Relaxation rate of a kinetically constrained spin chain

In equilibrium the sites of an infinite chain independently hold 0 or 1, with probabilities 1/2 and 1/2. Site i is redrawn at rate 1 in the surroundings 0·10, 0·11, 1·00, 1·11 (the dot is site i), and is frozen otherwise. Bound the generator's gap Δ.

All bounds are rounded outwards (lower ones down, upper ones up). The percentage width comes from the printed bounds.

Minus the generator is H = Σhᵢ, where hᵢ = g(1 − average over site i), and the rate g depends on the context, which is written with a dot for that site. A site with 11 on its right is always mobile, so that string can spread to free any site, and only constants are invariant.

On 2 free sites (in parentheses) between fixed ones, the nonzero blocks of H are
0(00,01,11)10 (and 3 more with this spectrum): [[1,−1,0], [−1,2,−1], [0,−1,1]]/2, eigenvalues 0, 1/2, 3/2
0(00,01,10,11)11 (and 1 more with this spectrum): [[1,−1,0,0], [−1,2,0,−1], [0,0,1,−1], [0,−1,−1,2]]/2, characteristic polynomial x(x − 1)(2x² − 4x + 1), eigenvalues 0, (2 − √2)/2, 1, (2 + √2)/2
0(01,11)01 (and 1 more with this spectrum): [[1,−1], [−1,1]]/2, eigenvalues 0, 1

On 3 free sites, the slowest blocks of H are
0(000,001,011,100,101,111)10: [[1,−1,0,0,0,0], [−1,2,−1,0,0,0], [0,−1,2,0,0,−1], [0,0,0,1,−1,0], [0,0,0,−1,2,−1], [0,0,−1,0,−1,2]]/2, characteristic polynomial x(2x − 1)(x − 1)(2x − 3)(4x² − 8x + 1), eigenvalues 0, (2 − √3)/2, 1/2, 1, 3/2, …
0(000,001,010,011,100,101,110,111)11: [[1,−1,0,0,0,0,0,0], [−1,2,0,−1,0,0,0,0], [0,0,2,−1,0,0,−1,0], [0,−1,−1,3,0,0,0,−1], [0,0,0,0,1,−1,0,0], [0,0,0,0,−1,2,0,−1], [0,0,−1,0,0,0,2,−1], [0,0,0,−1,0,−1,−1,3]]/2, characteristic polynomial x(x − 1)²(2x² − 4x + 1)(2x³ − 8x² + 8x − 1), eigenvalues 0, 0.145, (2 − √2)/2, 1 (×2), 1.40, …
1(000,001,010,011,100,110,111)00: [[1,0,0,0,−1,0,0], [0,1,0,−1,0,0,0], [0,0,1,−1,0,0,0], [0,−1,−1,3,0,0,−1], [−1,0,0,0,2,−1,0], [0,0,0,0,−1,2,−1], [0,0,0,−1,0,−1,2]]/2, characteristic polynomial x(2x − 1)²(16x⁴ − 80x³ + 132x² − 76x + 7), eigenvalues 0, 0.113, 1/2 (×2), 1.09, 1.68, …

Upper bounds. A test function Σₓe^(ikx)uₓ gives Δ ≤ f/S, its Dirichlet form over its variance, per site. Below, [w] is 1 where the string w occurs and 0 elsewhere. For u = [101010] at k = π, f sums probability × rate × |change|² over one direction of each move that contributes: 10101(1→0)00 1/256 × 1/2 × 1; 10101(1→0)11 1/256 × 1/2 × 1. S is the Fourier sum of the covariances at all distances. The best few distinct bounds from each length of string, with k the best multiple of π/2 or π/3 for each u:
u | mean | covariance at distance 0, 1, … | k | S | f | Δ ≤
[0] | 1/2 | 1/4 | 0 | 1/4 | 1/8 | 1/2
[00] | 1/4 | 3/16, 1/16 | 0 | 5/16 | 3/32 | 3/10
[01] | 1/4 | 3/16, −1/16 | 0 | 1/16 | 1/32 | 1/2
[000] | 1/8 | 7/64, 3/64, 1/64 | 0 | 15/64 | 1/16 | 4/15
[010] | 1/8 | 7/64, −1/64, 1/64 | π | 11/64 | 1/16 | 4/11
[1010] | 1/16 | 15/256, −1/256, 3/256, −1/256 | π | 25/256 | 1/64 | 4/25
[00000] | 1/32 | 31/1024, 15/1024, 7/1024, 3/1024, … | 0 | 83/1024 | 1/64 | 16/83
[101010] | 1/64 | 63/4096, −1/4096, 15/4096, −1/4096, … | π | 105/4096 | 1/256 | 16/105
Optimizing u on 2, 3, 7, 9 sites (2, 4, 64, 256 parameters, 0.2 s) gives Δ ≤ 0.251, 0.138, 0.0854, 0.0775 at k = 0.

Lower bounds. Let εₘ be the least nonzero level of m consecutive terms with the worst fixed boundary. Terms more than 2 apart commute, so their products are ≥ 0, and ‖h‖ ≤ 1. Squaring the block and adding its translates, as Knabe did, then gives Δ ≥ (mεₘ − 2²)/(m − 2), which no length below makes positive. More flexibly, a semidefinite program makes Σᵢⱼhᵢhⱼ/(m − |i − j|) − γΣhᵢ/m + Y⊗1 − 1⊗Y ≥ 0 on the block, where Y acts on the excited states of m − 1 terms, within each class of strings that they connect. Over all translates Y cancels and only distant products are missing, so H² ≥ γH and Δ ≥ γ.
m | largest matrix | εₘ ≥ | that boundary | unknowns in Y | γ | seconds
3 | 8 | 0.1126 | 1…00 | 26 | fails (≈ −0.47) | 0.03
4 | 16 | 0.0890 | 1…00 | 135 | fails (≈ −0.17) | 0.04
5 | 32 | 0.0713 | 0…10 | 615 | fails (≈ −0.0012) | 0.2
6 | 64 | 0.0612 | 1…00 | 2618 | 0.0272 | 4
7 | 128 | 0.0542 | 1…00 | – | not run | 0.05
8 | 256 | 0.0494 | 1…00 | – | not run | 0.2

What mattered at m = 6. Each version of that inequality is limited by a worst block state (uncertified), whose products at distance 0, 1, … add up to about the best γ, in units of its energy. With Y = 0 it has 13, 4, 40, 6, 30, 7% of its energy on successive terms, whereas Y forces equal shares.
version | % of its energy in the leading contexts | products by distance | γ
Y = 0 | 1·11: 69, 1·00: 14, 0·11: 9, 0·10: 8 | 1.000, −0.331, −0.976, 0.047, 0.036, 0.001 | none
no products beyond distance 2 | 1·11: 61, 1·00: 21, 0·11: 14, 0·10: 4 | 1.000, −0.310, −0.858 | none
full | 0·11: 35, 1·00: 32, 1·11: 23, 0·10: 10 | 1.0000, −0.8122, −0.2115, 0.0396, 0.0101, 0.0012 | 0.0272

So 0.0272 ≤ Δ ≤ 0.0775, a width of 65% of the upper bound.